Ground state of a quantum graph with one independent loop and three Dirichlet ends

The wires are AB, BC, BD, BE, DF, DG, EG, EH, CO, CO, GO of length 1. On each, the Hamiltonian is −d²/dx². At an end marked O, ψ = 0. At the vertices A to H, ψ is continuous and its outgoing slopes add up to zero. Bound the lowest level λ₁.

Bounds are rounded outwards (lower ones down, upper ones up), and the tabulated energies are rounded up. Gaps come from the printed bounds.

The total length is 11, and cutting AB, DF or EH would isolate a part from O, so rearrangement onto an interval with one free end gives λ₁ ≥ π²/484 ≥ 0.0203.

The torsion function w solves −w″ = 1. Its vertex values, named after the vertices, obey Σ(own − neighbour's)/ℓ = Σℓ/2, summed over a vertex's wires, of lengths ℓ:

2A − 2B = 1
−A + 4B − C − D − E = 2
−2B + 6C = 3
−2B + 6D − 2F − 2G = 3
−2B + 6E − 2G − 2H = 3
−2D + 2F = 1
−2D − 2E + 6G = 3
−2E + 2H = 1

So (A, B, C, D, E, F, G, H) = (88, 81, 34, 87, 87, 94, 65, 94)/14.

wire | ℓ | w, with x from the first end | maximum | ∫w | ∫w²
AB | 1 | 44/7 − x²/2 | 44/7 at A | 257/42 | 37.465
BC | 1 | 81/14 − 20x/7 − x²/2 | 81/14 at B | 88/21 | 18.501
BD | 1 | 81/14 + 13x/14 − x²/2 | 6.217 at x = 13/14 | 73/12 | 37.024
BE | 1 | 81/14 + 13x/14 − x²/2 | 6.217 at x = 13/14 | 73/12 | 37.024
DF | 1 | 87/14 + x − x²/2 | 47/7 at F | 275/42 | 42.894
DG | 1 | 87/14 − 15x/14 − x²/2 | 87/14 at D | 5.5119 | 30.588
EG | 1 | 87/14 − 15x/14 − x²/2 | 87/14 at E | 5.5119 | 30.588
EH | 1 | 87/14 + x − x²/2 | 47/7 at H | 275/42 | 42.894
CO | 1 | 17/7 − 27x/14 − x²/2 | 17/7 at C | 1.2976 | 2.177
CO | 1 | 17/7 − 27x/14 − x²/2 | 17/7 at C | 1.2976 | 2.177
GO | 1 | 65/14 − 29x/7 − x²/2 | 65/14 at G | 101/42 | 7.581

For a positive function, the least value of −w″/w is a lower bound (Barta), so λ₁ ≥ 1/max w ≥ 0.1489. As a trial state, w gives λ₁ ≤ ∫w/∫w² ≈ 51.595/288.91, at most 0.1786.

A bound on λ₂ comes from the trace of the Green function. Between vertices it is the inverse R of the conductance matrix, and 28R has the lower triangle

A: 52
B: 24 24
C: 8 8 12
D: 18 18 6 31
E: 18 18 6 17 31
F: 18 18 6 31 17 59
G: 12 12 4 16 16 16 20
H: 18 18 6 17 31 17 16 59

Setting ψ = 0 at all vertices lowers no level, and reduces Σ1/λₙ by T = Σℓ(Rᵤᵤ + Rᵤᵥ + Rᵥᵥ)/3 = (100 + 44 + 73 + 73 + 121 + 67 + 67 + 121 + 12 + 12 + 20)/84 = 355/42. It leaves the lowest levels π² and π². So 1/λ₁ ≤ T + 1/π², or λ₁ ≥ 0.1169, and 1/λ₂ ≤ T + 2/π² − 1/0.1786, or λ₂ ≥ 0.327.

The energy of w is 51.595/288.91 ≈ 0.1786, and its variance is 11/288.91 − 0.1786² ≈ 0.00618. Temple's bound is 0.1786 − 0.00618/(0.327 − 0.1786), so λ₁ ≥ 0.1369, no better than Barta's 0.1489. Each further step solves −v″ = w and replaces w by v. The table gives its energy and variance, and Temple's bound both with λ₂ ≥ 0.327 and with λ₂ ≥ 0.912, which an exact count of levels proves.

step | upper | variance | lower, with 0.327 | with 0.912 | smaller gap/upper | time so far
1 | 0.1786 | 0.00618 | 0.1369 | 0.1701 | 4.8% | <1 ms
2 | 0.1768608 | 2.1×10⁻⁵ | 0.176720 | 0.176832 | 0.016% | 1 ms
3 | 0.176849273 | 1.89×10⁻⁷ | 0.17684801 | 0.17684901 | 0.00015% | 2 ms